Two electrons in CH₂⁶⁺, with neighbouring nuclei 0.8 bohr apart

Nuclei of charges 6, 1 and 1 are fixed at the corners of an equilateral triangle of side 0.8 bohr. In atomic units and in the continuum, an electron has h = −∇²/2 − Σ Zₖ/rₖ. Bound the lowest level E of H = h₁ + h₂ + 1/r₁₂.

Final and intermediate bounds are rounded outwards (lower ones down, upper ones up). Gaps come from the printed bounds.

1. The united atom. Sharing the kinetic energy and the repulsion as 3/4, 1/8, 1/8 makes H an average of ions of charge 8. Their bare ground state has ⟨r₁₂⟩ = 35/128, so Bazley's projection gives E ≥ −64 + min(128/35, 24) = −2112/35 ≥ −60.35.

2. The two lowest levels e₁ and e₂ of h. With K = (κ² − ∇²)/2, each 1/rₖ is K/κ on e^(−κrₖ) and at most K/(2κ) on its K-orthogonal complement (Coulomb Sturmians). In K's inner product their normalized overlap is S = (1 + κd)e^(−κd) at distance d. So h's nth level is at least −κ²/2 if Σ Zₖ + λₙ ≤ 2κ, where λₙ is the nth largest eigenvalue of SₖₗZₗ.
At κ = 7.02, S is at most 0.0241 (d = 0.8), and λ₁ is at most the largest row sum with the weights 1, 0.029, 0.029:
nucleus 1: 6 + 0.058·0.0241 ≤ 6.002
nuclei 2 and 3: 1 + (6.029·0.0241)/0.029 ≤ 6.011
As 8 + 6.011 ≤ 2·7.02, e₁ ≥ −7.02²/2 ≥ −24.65.
At κ = 4.57, S, rounded up by less than 0.001, is 0.121, and by interlacing λ₂ is at most the largest absolute row sum after removing nucleus 1:
nuclei 2 and 3: 1 + 0.121 = 1.121
As 8 + 1.121 ≤ 2·4.57, e₂ ≥ −10.45. Without repulsion, E ≥ −2·24.65 = −49.3.

3. Projecting on the unknown orbital. With Δ = e₂ − e₁, the dipole sum rule limits each coordinate's variance in h's ground state to 1/(2Δ), so ⟨r₁₂⟩ ≤ √(3/Δ) for two electrons in it. Bazley's bound 2e₁ + min(√(Δ/3), Δ) rises with both levels, so their lower bounds may stand in.
E ≥ −2·24.65 + min(√(14.2/3), 14.2) ≥ −47.13.

4. A trial state. Put both electrons in e^(−s) at nucleus 1, with s = 5.7r. Its kinetic energy is (1/2)·5.7², its self-repulsion is (5/8)·5.7, and its potential is 5.7·v(s), with v = 1/s − (1/s + 1)e^(−2s).
Charge 6 at the centre: v = 1.
Charge 2 at distance 0.8: s = 4.56 and v ≥ 0.21916.
So E ≤ 5.7² − 11.4·(6 + 2·0.21916) + (5/8)·5.7 ≤ −37.34.

Result: −47.13 ≤ E ≤ −37.34. Relative to the trial state's total binding, 37.34, the gaps are 61.6% (united atom), 32.0% (no repulsion) and 26.2% (sum rule). A Gaussian basis gives e₁ ≈ −20.51 and e₂ ≈ −7.86 (uncertified), with which step 3 would give −38.97. Every triplet lies above −24.65 − 10.45 = −35.1, so at least 2.24 above E.

Second case. Nuclei of charges 6, 1 and 1 are fixed at the corners of an equilateral triangle of side 1.1 bohr.

1. The united atom. As in the last case.

2. The two lowest levels e₁ and e₂ of h.
At κ = 7.01, S is at most 0.0040 (d = 1.1), and λ₁ is at most the largest row sum with the weights 1, 0.01, 0.01:
nucleus 1: 6 + 0.02·0.0040 ≤ 6.001
nuclei 2 and 3: 1 + (6.01·0.0040)/0.01 = 3.404
As 8 + 6.001 ≤ 2·7.01, e₁ ≥ −7.01²/2 ≥ −24.58.
At κ = 4.53, S, rounded up by less than 0.001, is 0.042, and by interlacing λ₂ is at most the largest absolute row sum after removing nucleus 1:
nuclei 2 and 3: 1 + 0.042 = 1.042
As 8 + 1.042 ≤ 2·4.53, e₂ ≥ −10.27. Without repulsion, E ≥ −2·24.58 = −49.16.

3. Projecting on the unknown orbital.
E ≥ −2·24.58 + min(√(14.31/3), 14.31) ≥ −46.98.

4. A trial state. Put both electrons in e^(−s) at nucleus 1, with s = 5.7r. Its kinetic energy is (1/2)·5.7², its self-repulsion is (5/8)·5.7, and its potential is 5.7·v(s), with v = 1/s − (1/s + 1)e^(−2s).
Charge 6 at the centre: v = 1.
Charge 2 at distance 1.1: s = 6.27 and v ≥ 0.15948.
So E ≤ 5.7² − 11.4·(6 + 2·0.15948) + (5/8)·5.7 ≤ −35.98.

Result: −46.98 ≤ E ≤ −35.98. Relative to the trial state's total binding, 35.98, the gaps are 67.7% (united atom), 36.6% (no repulsion) and 30.6% (sum rule). A Gaussian basis gives e₁ ≈ −19.82 and e₂ ≈ −7.10 (uncertified), with which step 3 would give −37.58. Every triplet lies above −24.58 − 10.27 = −34.85, so at least 1.13 above E.

Third case. Nuclei of charges 6, 1 and 1 are fixed at the corners of an equilateral triangle of side 1.4 bohr.

1. The united atom. As in the last case.

2. The two lowest levels e₁ and e₂ of h.
At κ = 7.01, S is at most 0.0006 (d = 1.4), and λ₁ is at most the largest row sum with the weights 1, 0.01, 0.01:
nucleus 1: 6 + 0.02·0.0006 ≤ 6.001
nuclei 2 and 3: 1 + (6.01·0.0006)/0.01 ≤ 1.361
As 8 + 6.001 ≤ 2·7.01, e₁ ≥ −7.01²/2 ≥ −24.58.
At κ = 4.51, S, rounded up by less than 0.001, is 0.014, and by interlacing λ₂ is at most the largest absolute row sum after removing nucleus 1:
nuclei 2 and 3: 1 + 0.014 = 1.014
As 8 + 1.014 ≤ 2·4.51, e₂ ≥ −10.18. Without repulsion, E ≥ −2·24.58 = −49.16.

3. Projecting on the unknown orbital.
E ≥ −2·24.58 + min(√(14.4/3), 14.4) ≥ −46.97.

4. A trial state. Put both electrons in e^(−s) at nucleus 1, with s = 5.7r. Its kinetic energy is (1/2)·5.7², its self-repulsion is (5/8)·5.7, and its potential is 5.7·v(s), with v = 1/s − (1/s + 1)e^(−2s).
Charge 6 at the centre: v = 1.
Charge 2 at distance 1.4: s = 7.98 and v ≥ 0.12531.
So E ≤ 5.7² − 11.4·(6 + 2·0.12531) + (5/8)·5.7 ≤ −35.20.

Result: −46.97 ≤ E ≤ −35.20. Relative to the trial state's total binding, 35.20, the gaps are 71.4% (united atom), 39.7% (no repulsion) and 33.4% (sum rule). A Gaussian basis gives e₁ ≈ −19.43 and e₂ ≈ −6.50 (uncertified), with which step 3 would give −36.78. Every triplet lies above −24.58 − 10.18 = −34.76, so at least 0.44 above E.